Four protons in the 0h11/2 shell with a schematic force: bounds on the lowest I = 8 level

Four protons occupy one j = 11/2 orbit, a finite basis of 12 states. In MeV,
H = −2 n₀ − n₆ + 2 n₁₀,
where n_J counts the pairs of angular momentum J = 0, 2, …, 10. Bound E, the lowest of the four levels with total spin I = 8.

Bounds are rounded outwards (lower ones down, upper ones up), and the certificate's collected terms down. Gaps and percentages come from the printed numbers.

⟨H⟩ depends only on the mean n_J ≥ 0, so minimizing it under any conditions that every state obeys bounds E from below. There are 4·3/2 = 6 pairs, so E ≥ 6·(−2) = −12. Written as a sum over pairs, I² fixes X = 6 n₂ + 20 n₄ + 42 n₆ + 72 n₈ + 110 n₁₀ at I(I + 1) + 4·2·j(j + 1) = 72 + 286 = 358. These sum rules give −2.47, at n₆ = 37/15 and n₈ = 53/15.

The square of the rank-k multipole operator (k = 2, …, 11) can't be negative. Recoupled into pairs, it is G_k = 4 + 2 Σ R_k(J) n_J ≥ 0, with R_k(J) = −12{11/2 11/2 J; 11/2 11/2 k} (a 6j symbol). With v particles unpaired (the seniority), the quasi-spin Casimir gives n₀ = (4 − v)(10 − v)/24. The levels divide into 1 with v = 2 and 3 with v = 4, so n₀ ≤ 2/3.

Of these 11 inequalities the minimum violates one. Each step imposes the violated one that raises the bound most. Bounds come from the unrounded minima.
1. G₂ = 4 + (10010 n₀ + 7562 n₂ + 2690 n₄ − 2590 n₆ − 5110 n₈ − 550 n₁₀)/5005 is −0.884 there. Imposing G₂ ≥ 0 gives E ≥ −2.28, at n₀ ≈ 0.488, n₆ = 35/27 and n₈ ≈ 4.22.
Now all 11 hold. For a certificate, subtract the conditions with rounded multipliers, collect terms, and give all 6 pairs the lowest coefficient:
H ≥ H − 0.22 G₂ − 0.037 (X − 358)
≥ 12.366 − 2.440 n₀ − 0.555 n₂ − 0.859 n₄ − 2.441 n₆ − 2.440 n₈ − 2.046 n₁₀
≥ 12.366 − 6·2.441 ≥ −2.28.
Leaving out one group at a time, the linear program falls to −2.47 without the even-rank G_k, and can spare seniority or the odd-rank G_k.

Trial states in this sector bound E from above. The one of seniority 2, with n_J ≈ 0.67, 0.20, 1.05, 0.79, 1.57, 1.72, gives E ≤ 1.33. One of greatest G₂, with n_J ≈ 0.09, 1.10, 1.30, 0.45, 0.78, 2.28, gives E ≤ 3.93. The best I = 8 vector in 15 determinants (7 ms), with n_J ≈ 0.36, 0.57, 0.24, 0.86, 3.24, 0.73, gives E ≤ −0.11. The best vector's excess of 2.17 MeV over −2.28 comes from the certificate's terms (multiplier times value in the unrounded state), led by 1.886·0.568 for n₂ (49%), 0.22·1.88 for G₂ (19%), 1.582·0.240 for n₄ (17%) and 0.395·0.732 for n₁₀ (13%). The other 2% is rounding and smaller terms.

For O of the form a†a†a† (T1) or a†a†a (T2), the three-body terms of O†O + OO† ≥ 0 cancel, which leaves 28 matrix conditions on the n_J, of size ≤ 6. Step 1 violates seven, above all T2 at rank 7/2. That one implies −110 n₀ + 299 n₂ + 15 n₄ + 114 n₆ − 57 n₈ + 32 n₁₀ ≥ 0, where step 1 has −146, and this cut alone gives −2.20. With all 28, a minimum (uncertified) has n_J ≈ 0.48, 0.30, 0.00, 1.28, 3.44, 0.50.
conditions | E ≥ | gap | time
sum rules | −2.47 | 92% | <1 ms
linear program | −2.28 | 85% | <1 ms
+ T1 | −2.28 | 85% | 20 ms
+ T2 | −1.26 | 45% | 40 ms
Gaps to the upper bound are shares of the 2.56 MeV of binding below 2.45, the mean energy of all states. So −1.26 ≤ E ≤ −0.11 MeV, with the lower bound from the T2 row, whose own certificate isn't printed.

Nearby spins have these numbers of levels, two lower bounds and upper bound.
I | levels | linear program | + T1, T2 | E ≤
4 | 4 | −4.20 | −3.05 | −2.17
5 | 2 | −3.79 | −2.32 | −0.66
6 | 4 | −3.39 | −2.34 | −1.07
7 | 2 | −2.71 | −1.42 | −0.40
8 | 4 | −2.28 | −1.26 | −0.11
9 | 2 | −1.31 | −0.26 | 1.26
10 | 3 | −0.69 | 0.12 | 0.88
11 | 1 | 0.42 | 1.18 | 3.95
A further trial vector, of unrestricted spin, puts the ground state at or below −2.77. Run on all 15 possible spins, listed or not, the linear program leaves I ≤ 6 for it, the least bound among the rest being −2.71 at I = 7. Adding T1 and T2 leaves I ≤ 4, the least bound among the rest being −2.34 at I = 6.